Particular solutions in a notched pentagon

The vertices are A(5, 0), B(7, 5), C(5, 7), D(5, 5) and E(0, 1), anticlockwise. Enclose the lowest eigenvalues of the continuum −∇² with hard walls.

Bounds are rounded outwards (lower ones down, upper ones up), and the relative error ε is rounded up.

In polar coordinates about a corner, with θ = 0 on the next side and continuous across the polygon, write [ν] = J_ν(1.18r) sin νθ. If ν is a multiple of 180°/angle, this vanishes on both adjacent sides. The sum u of the terms below solves −∇²u = 1.18²u exactly, and is fitted to be small on the walls. Every fit starts from an accurate finite-element estimate of the level.

corner | angle | terms | r, θ at (4, 2) | value there
A | 100.49° | 2.07[1.791] + 0.62[3.582] + 0.63[5.374] | 2.236, 48.4° | 1.0280
B | 113.20° | −0.13[1.590] + 0.82[3.180] + 0.76[4.770] | 4.243, 90.0° | −0.0855
C | 45° | −0.77[4] | 5.099, −11.3° | 0.1944
D | 231.34° | 0.25[0.778] + 0.27[1.556] − 0.02[2.334] − 0.4[3.112] + 0.33[3.890] − 0.99[4.668] + 0.47[5.447] | 3.162, 32.9° | −0.1023
E | 49.97° | −0.1[3.602] | 4.123, 25.3° | −0.0412

side | u at its midpoint, corner by corner | proved bound on its size along the side
AB | −0.2354 + 0.2152 + 0.0051 = −0.0151 | 0.017
BC | 0.0067 − 0.0046 − 0.0019 = 0.0002 | 0.0089
CD | −0.1351 + 0.1375 − 0.0100 = −0.0076 | 0.020
DE | −0.0321 − 0.2255 + 0.2391 = −0.0185 | 0.020
EA | 0.3512 − 0.1183 − 0.2385 = −0.0056 | 0.014

On the disc of radius 1.65 about (4, 2), the angular mean of u is 0.993 J₀(1.18r), whose square integrates to 0.993²π×1.65²(J₀² + J₁²), with J₀ = 0.255 and J₁ = 0.580 at the rim. So ‖u‖ ≥ 1.83. Then ε = (wall maximum)√area/‖u‖ ≤ 0.020√19.5/1.83 ≤ 0.049, and Moler–Payne puts a level between 1.18²/(1 ± ε), in [1.32, 1.47]. It is λ₁, since finite elements prove λ₂ ≥ 2.47. Longer sums, with the wavenumber refitted, give:

terms | relative error ε | lower | upper | time
16 | 0.046 | 1.32 | 1.45 | 0.2 s
24 | 0.0027 | 1.3780 | 1.3856 | 0.3 s
32 | 0.00046 | 1.3811 | 1.3825 | 0.3 s
40 | 3.2×10⁻⁵ | 1.381754 | 1.381843 | 0.4 s
48 | 3.6×10⁻⁶ | 1.3817934 | 1.3818035 | 0.4 s

With one corner left out and all 32 terms placed at the others, ε is 0.067 without D (ν = 0.778), 0.0046 without A (ν = 1.791), 0.0024 without B (ν = 1.590), 0.00036 without E (ν = 3.602) and 0.00034 without C (ν = 4).

Higher levels are enclosed in the same way, and numbered by finite-element bounds on their neighbours.

level | the one before ≤ | the next ≥ | ε, 48 terms | enclosure
2 | 1.39 | 3.51 | 1.9×10⁻⁵ | 2.496615 to 2.496711
3 | 2.50 | 4.11 | 2.7×10⁻⁵ | 3.55956 to 3.55976
4 | 3.56 | 5.04 | 2.8×10⁻⁵ | 4.16772 to 4.16796